The saturation field of the spin-½ Heisenberg comb on a J₁–J₂ backbone

Each cell n ∈ ℤ has spins aₙ and bₙ of length ½ (ħ = 1), and

H = H₀ − h Sᶻ_total, with H₀ = Σₙ [−aₙ·aₙ₊₁ + aₙ·bₙ + aₙ·aₙ₊₂].

Bracket h_sat, the least h at which the polarized state is a ground state.

Bounds and percentage ranges are rounded outwards (lower ends down, upper ends up), but values after ≈ are rounded to the nearest. Excesses come from the printed numbers.

The polarized state has ⟨H₀⟩ = −1/4 + 2 × 1/4 = 0.25 per cell. A magnon (one spin lowered by a step) of momentum k costs an eigenvalue of h + T, where the Hermitian matrix T has

T_aa = −0.5 − cos k + cos 2k, T_bb = −0.5, T_ab = 0.5.

With u = cos k, det(h + T) = h² + 2u²h − uh − 2h − u² + 0.5u + 0.5. This is h(h − 1) at k = 0 and h² + h − 1 at k = π. Over all k, the largest root in h occurs at cos k = 1/4. Below it a magnon lowers the energy, so h_sat ≥ h₁ = (17 + √145)/16 ≈ 1.81510.

For each spin let ν = ½ − Sᶻ and β = S⁺. Then, summing the quadratic form over sites, H = const + β†(h + T)β + V, with

V = Σₙ [−ν(aₙ)ν(aₙ₊₁) + ν(aₙ)ν(bₙ) + ν(aₙ)ν(aₙ₊₂)].

Magnons attract through ν(aₙ)ν(aₙ₊₁), so h₁ might not suffice.

N magnons that change H₀ by E prove h_sat ≥ −E/N. On Bloch sums of the magnon pairs a₁a₂, a₁b₂, a₁a₄ and b₁a₂ with momentum π, H₀ changes by [[−3, 0.5, 1, 0.5], [0.5, −1, 0, −0.5], [1, 0, −1, 0], [0.5, −0.5, 0, −1]], with lowest level at most −3.6180, so h_sat ≥ 1.8090, not yet above h₁. Each row below limits the span from the first magnon to the last, in sites ordered a₁, b₁, a₂, …, which cramps the larger N.

N | greatest span | states | momentum | mean span | h_sat ≥ | above h₁?
2 | 48 | 96 | π | 3.5 | 1.8973 | yes
3 | 24 | 552 | 0.61π | 13.7 | 1.8321 | yes
4 | 16 | 1120 | 0 | 12.1 | 1.7447 | no
5 | 12 | 990 | 0.26π | 10.2 | 1.3982 | no
6 | 12 | 1584 | π | 10.7 | 1.2562 | no

The two magnons favour a₁a₂ (62%), a₁a₄ (16%) and a₁b₂ (4.9%), with the rest spread over other configurations.

From above, H is the sum of the translates of

K = −(1/2) (a₁·a₂ + a₂·a₃) + (1/2) (a₁·b₁ + a₂·b₂) + a₁·a₃ − h[(1/3) (aᶻ₁ + aᶻ₂ + aᶻ₃) + (1/2) (bᶻ₁ + bᶻ₂)],

whose polarized state lies below all its states with 1, 2, 3 and 4 magnons beyond h ≈ 2.7833, 1.962, 1.182 and 0.576 respectively (no larger number needs more than the highest of these), so h_sat ≤ 2.784. Longer runs of sites, and added terms that cancel between translates, give these upper bounds:

best cluster tried of each length | equal shares | best terms added | excess over 1.8973 | time
a₁…a₃ | 2.784 | 2.136 | 13% | 0.04 s
a₁…b₃ | 2.857 | 2.120 | 12% | 0.05 s
a₁…a₄ | 2.193 | 2.120 | 12% | 0.08 s
a₁…b₄ | 2.151 | 2.120 | 12% | 0.2 s
a₁…a₅ | 2.231 | 2.008 | 5.8% | 2 s

So 1.8973 ≤ h_sat ≤ 2.008, which exceeds h₁ by 4.5 to 10.7%. The lower bound comes from the row with N = 2 and greatest span 48, and the upper from the row a₁…a₅, by separate certificates that are not printed.

With coupling g on aₙ·bₙ + aₙ·aₙ₊₂, and 2, 3 and 4 magnons kept within spans of only 32, 16 and 10 sites, which can understate or hide their binding:

g | h₁ | reached at | from 2 to 4 magnons | best upper bound on a₁…b₄
0.25 | 0.25 | k = 0 | not needed | 0.2501
0.5 | (3 + √5)/8 ≈ 0.6545 | cos k = 1/2 | 0.6718 (N = 2) | 0.8118
1.5 | (43 + √949)/24 ≈ 3.0752 | cos k = 1/6 | 3.1598 (N = 2) | 3.4288
2 | (81 + 5√137)/32 ≈ 4.3601 | cos k = 1/8 | 4.4378 (N = 2) | 4.7377
3 | (193 + 5√793)/48 ≈ 6.9542 | cos k = 1/12 | 7.0145 (N = 2) | 7.3557